Weighted clusters for the spin-1/2 XXZ model on a partly bond-decorated square-octagon lattice, J = (1, −0.5), Δ = −0.25

Spins 1/2 sit on the infinite square-octagon lattice with an extra site on each bond of one kind. Its 2D cell has six sites (A1 to A4, B1, B2), and B2(−1,0) is B2 shifted by (−1,0) cells. Each cell's eight bonds form two symmetry classes:
class 1, J₁ = 1: A1–A2, A1–A3, A2–A4, A3–A4 (original bonds, making squares)
class 2, J₂ = −0.5: A1–B1, A2–B2, A3–B2(−1,0), A4–B1(0,1) (making three-site paths)
H = Σ J (SˣᵢSˣⱼ + SʸᵢSʸⱼ + Δ SᶻᵢSᶻⱼ) counts each bond once, with Δ = −0.25 and ħ = 1. Bound the ground-state energy per site, e.

Bounds are rounded outwards (lower ones down, upper ones up). Gaps and percentages come from the printed numbers.

Let t₁, t₂ be the means of ⟨SˣSˣ + SʸSʸ⟩ over each class and z₁, z₂ those of ⟨SᶻSᶻ⟩ over each class. Then e = (2/3)t₁ − (1/3)t₂ − (1/6)z₁ + (1/12)z₂. One bond splits by its total Sᶻ, with levels −0.4375, 0.5625, −0.0625 in class 1; −0.28125, 0.21875, 0.03125 in class 2. Term by term, e ≥ −(2/3) × 0.4375 − (2/3) × 0.28125 > −0.4792.

Any state bounds e from above. These repeat a unit along the given cell vectors, perhaps with commuting or disjoint gates on top, so that interval arithmetic can evaluate them on the infinite lattice.
optimized unit | repeated by | e ≤
six unentangled spins | (1,0) (0,1) | −0.25 + 10⁻⁶
six spins with 8 commuting gates exp(−iθSᶻSᶻ), one a bond, in local axes | (1,0) (0,1) | −0.2766
one 12-site cluster | (1,0) (0,2) | −0.2797
one 12-site cluster joined by two 4-site gates | (1,1) (1,−1) | −0.2851

For Anderson's cluster bound, spread one cell's total couplings, 4 for t₁, −2 for t₂, −1 for z₁ and 0.5 for z₂, over the matching terms in a cluster, to make an operator W. Averaged over its symmetry copies, ⟨W⟩ = 6e in the ground state, so e ≥ λ/6 for its lowest eigenvalue λ. The weights can be tuned, and other terms added with weights that cancel over equivalent places, since neither changes that average. These are six of 48 clusters tried with tuned weights, each the best trade-off of bound and simplicity in its size range, except V, picked as a weaker contrast:
I, a class-1 bond with its four neighbours: A1, A2, A3, A4, B1, B2
II, A1 with its three neighbours and four further sites: A1, B1, A2, A3, A4, A4(0,−1), B2, B2(−1,0)
III, A1 with its three neighbours and six further sites: A1, B1, A2, A3, A4, A4(0,−1), B1(0,1), A1(0,1), B2, B2(−1,0)
IV, a class-1 square with its four neighbours and four further sites: A1, A2, A4, A3, B1, B2, B1(0,1), B2(−1,0), A1(0,1), A2(−1,0), A3(1,0), A4(0,−1)
V, a dodecagon: A1, A2, B2, A3(1,0), A1(1,0), B1(1,0), A4(1,−1), A3(1,−1), B2(0,−1), A2(0,−1), A4(0,−1), B1
VI, A1 with its three neighbours and ten further sites: A1, B1, A2, A3, A4, A4(0,−1), B1(0,1), A1(0,1), B2, B2(−1,0), A2(−1,0), A3(1,0), A2(0,−1), A3(0,−1)

The table has certified lower bounds on e, with the number of free weights in brackets. The gap is from a row's best bound to the best trial state's energy, relative to that energy's magnitude, 0.2851.
cluster | sites | bonds by class | equal weights | tuned weights | added pair terms | added four-site terms | gap | seconds
I | 6 | 4+2 | −0.3237 | −0.3066 (4) | −0.3065 (6) | −0.3065 (25) | 7.5% | 0.2
II | 8 | 4+4 | −0.3091 | −0.2985 (6) | −0.2975 (14) | −0.2975 (91) | 4.3% | 0.5
III | 10 | 4+6 | −0.3078 | −0.2944 (4) | −0.2940 (12) | not run | 3.1% | 0.8
IV | 12 | 4+8 | −0.3198 | −0.2926 (2) | none free | not run | 2.6% | 0.9
V | 12 | 4+8 | −0.3364 | none free | none free | not run | 18% | 0.2
VI | 14 | 6+8 | −0.3133 | −0.2918 (14) | −0.2912 (64) | not run | 2.1% | 28
On VI, tuned weights close 76% of the gap from −0.3133 and added pair terms 2.1%. The 10 sites of III beat the 12 of V by 0.0424.

Number the sites of IV from 1 to 12. Each row's terms share its weight evenly.
for | terms | equal weight | mean in a ground state of that W | tuned weight
t₁ | 1–2, 1–4, 2–3, 3–4 | 4 | −0.338 | 4
t₂ | 1–5, 2–6, 3–7, 4–8 | −1 | 0.124 | −1.7
t₂ | 5–12, 6–11, 7–9, 8–10 | −1 | 0.480 | −0.3
z₁ | 1–2, 1–4, 2–3, 3–4 | −1 | −0.100 | −1
z₂ | 1–5, 2–6, 3–7, 4–8 | 0.25 | −0.016 | 0.5
z₂ | 5–12, 6–11, 7–9, 8–10 | 0.25 | −0.230 | 0
Equal weights let t₂ be 0.124 on 1–5 but 0.480 on the equivalent 5–12. Tuning gives these two terms the weights −0.43 and −0.075, and both means become 0.297 in a mixture of the tuned W's lowest states. For total Sᶻ = 0, 1, 2, 3, 4, W's lowest levels are −1.7554, −1.7487, −1.7249, −1.6500, −1.4706, and no other sector goes below the least of them. With these rounded weights, interval Cholesky factorization proves W ≥ −1.7555, so e ≥ −0.2926.

The best lower bound is the table's entry for VI with added pair terms, whose certificate isn't printed. So −0.2912 ≤ e ≤ −0.2851, which is 0.0351 to 0.0412 below the unentangled state's −0.25. Quantum Monte Carlo on 864 sites at temperature 1/40 gives an uncertified −0.2865 ± 0.0001, 77% of the way from the lower bound to the upper.
uncertified mean | optimum of cluster VI | best trial state | difference × coefficient in e
t₁ | −0.2979 | −0.2977 | 0.0001
t₂ | 0.2926 | 0.2768 | 0.0053
z₁ | −0.0633 | −0.0631 | −0.00003
z₂ | −0.0671 | −0.0594 | 0.0006
The last column adds up to 0.0060, which differs from cluster VI's gap of 0.0061 owing to rounding.

Retuning cluster IV, without added terms, at other values of Δ gives these bounds, beside its uncertified means:
Δ | e ≥ | t₁ | t₂ | z₁ | z₂
−0.85 | −0.2934 | −0.24 | 0.33 | −0.01 | −0.10
−0.65 | −0.2896 | −0.27 | 0.32 | −0.04 | −0.09
−0.45 | −0.2899 | −0.28 | 0.31 | −0.05 | −0.08
−0.05 | −0.2976 | −0.31 | 0.28 | −0.08 | −0.06
0.15 | −0.3052 | −0.32 | 0.26 | −0.09 | −0.04
0.55 | −0.3286 | −0.33 | 0.21 | −0.12 | −0.01
Used as a trial state at another Δ, the original ground state has energy e + ((2/3)z₁ − (1/3)z₂)(Δ + 0.25), which can't be below that row's bound. Since e ≤ −0.2851, Δ = 0.15 gives (2/3)z₁ − (1/3)z₂ ≥ (−0.3052 + 0.2851)/0.4 ≥ −0.051 and Δ = −0.65 gives (2/3)z₁ − (1/3)z₂ ≤ (−0.2896 + 0.2851)/(−0.4) ≤ 0.012.